Completing the square for H₅⁴⁺ as a centred tetrahedron

Nucleus 1 (charge 1) is at the origin; nuclei 2–5 (charge 1) are 3 from the origin along (1,1,1), (1,−1,−1), (−1,1,−1) and (−1,−1,1). They are held fixed. An electron in ℝ³, at distances r₁, …, r₅ from them, has H = −½Δ − 1/r₁ − … − 1/r₅ in atomic units. We bound its ground energy E from below by an inequality that holds point by point.

Bounds are rounded outwards (lower ones down, upper ones up). Gaps, and the percentages of them closed, come from the printed numbers.

For any real vector field F, ‖∇ψ + Fψ‖² ≥ 0 shows that E is at least the infimum of W = V + ½div F − ½|F|², V being H's potential. With unit vectors uᵢ pointing away from the nuclei, div uᵢ = 2/rᵢ. So F = u₁ + u₂ + u₃ + u₄ + u₅ cancels V exactly, but reaches |F| = 5 far away and proves only E ≥ −12.5.

The point group Td makes the sites within {2–5} equivalent. The distances are
site | to 1 | to 2 | to 3 | to 4 | to 5
1 | 0 | 3 | 3 | 3 | 3
2 | 3 | 0 | 4.90 | 4.90 | 4.90

Keep those cusps but let F = Σ fᵢuᵢ weaken with tᵢ = rᵢ/(rᵢ + 3). Then V + ½div F = Σ [(fᵢ − Zᵢ)/rᵢ + ½uᵢ·∇fᵢ], Zᵢ being the charges. Tuning the coefficients, and then searching among round ones nearby, gives
f₁ = 1 − 0.9t₁ + 1.4t₁² + 2.3t₁(t₂+t₃+t₄+t₅),
f₂ = 1 − 2.7t₂ − 2.8t₂² + 1.3t₂t₁ + 0.3t₂(t₃+t₄+t₅),
and the others by symmetry. Far away every t is 1, so Σ fᵢ = 10.7 + 4×(−2.3) = 1.5 and W = −1.125. At some nearer points, in floating point, with W from the two rounded columns before it:
point | all tᵢ | all fᵢ | V + ½div F | ½F² | W
midway 1–2 | 0.33 0.33 0.56 0.56 0.56 | 2.39 0.10 −0.89 −0.89 −0.89 | −1.542 | 0.137 | −1.679
midway 2–3 | 0.37 0.45 0.45 0.59 0.59 | 2.60 −0.35 −0.35 −1.00 −1.00 | −1.399 | 0.464 | −1.863
3 beyond 2, seen from the centroid | 0.67 0.50 0.72 0.72 0.72 | 5.08 −0.29 −1.33 −1.33 −1.33 | −0.701 | 0.586 | −1.287
At a nucleus W stays finite, but can depend on the direction of approach: −1.95 at 1 and −1.92 ± 0.03 at 2. The lowest value that a search finds is −1.955, at the distances 3.1, 0.086, 5.0, 5.0, 5.0 from the nuclei. Points prove nothing between them, so interval arithmetic covers space, up to symmetry, with about 40000 boxes, and proves W ≥ −1.96 in all of them and beyond. Hence E ≥ −1.96.

W is concave in the coefficients, so tuning them is a convex problem. The proved floors below come from unrounded coefficients, tuned with a penalty on their size and a margin far away to spare boxes; the last column is the optimum without those, on sample points and uncertified. If ten million boxes give no proof, the penalty is raised, and the table counts only the last try. Gaps are measured from the top of −1.8440 ≤ E ≤ −1.8421, which 20 Sturmian shells give in 0.9 s.
terms in fᵢ | coefficients | E ≥ | gap/(−E) | boxes | time | optimum
tᵢ | 2 | −2.69 | 46% | 1000 | 0.4 s | −2.67
up to tᵢ² | 4 | −2.18 | 18% | 200000 | 1.0 s | −2.16
up to tᵢ⁴ | 8 | −2 | 8.6% | 40000 | 0.5 s | −1.97
up to tᵢ², tᵢtⱼ | 7 | −1.882 | 2.2% | 7000000 | 22 s | −1.873
up to tᵢ³, tᵢtⱼ | 9 | −1.882 | 2.2% | 300000 | 1.3 s | −1.871
up to tᵢ⁴, tᵢtⱼ, tᵢ²tⱼ, tᵢtⱼ² | 17 | −1.882 | 2.2% | 200000 | 1.3 s | −1.846
Row 5's own tuning proved only −1.93, so it shows the floor of an earlier field in its family.
Row 6's own tuning proved only −1.92, so it shows the floor of an earlier field in its family.

From the optimum −2.16, two more powers of tᵢ close 60% of the gap, and the products tᵢtⱼ instead close 90%. Leaving out one product and its symmetric partners lowers the optimum −1.873 to −1.969 for t₁t₂ (3 apart) and −1.895 for t₂t₃ (4.90 apart).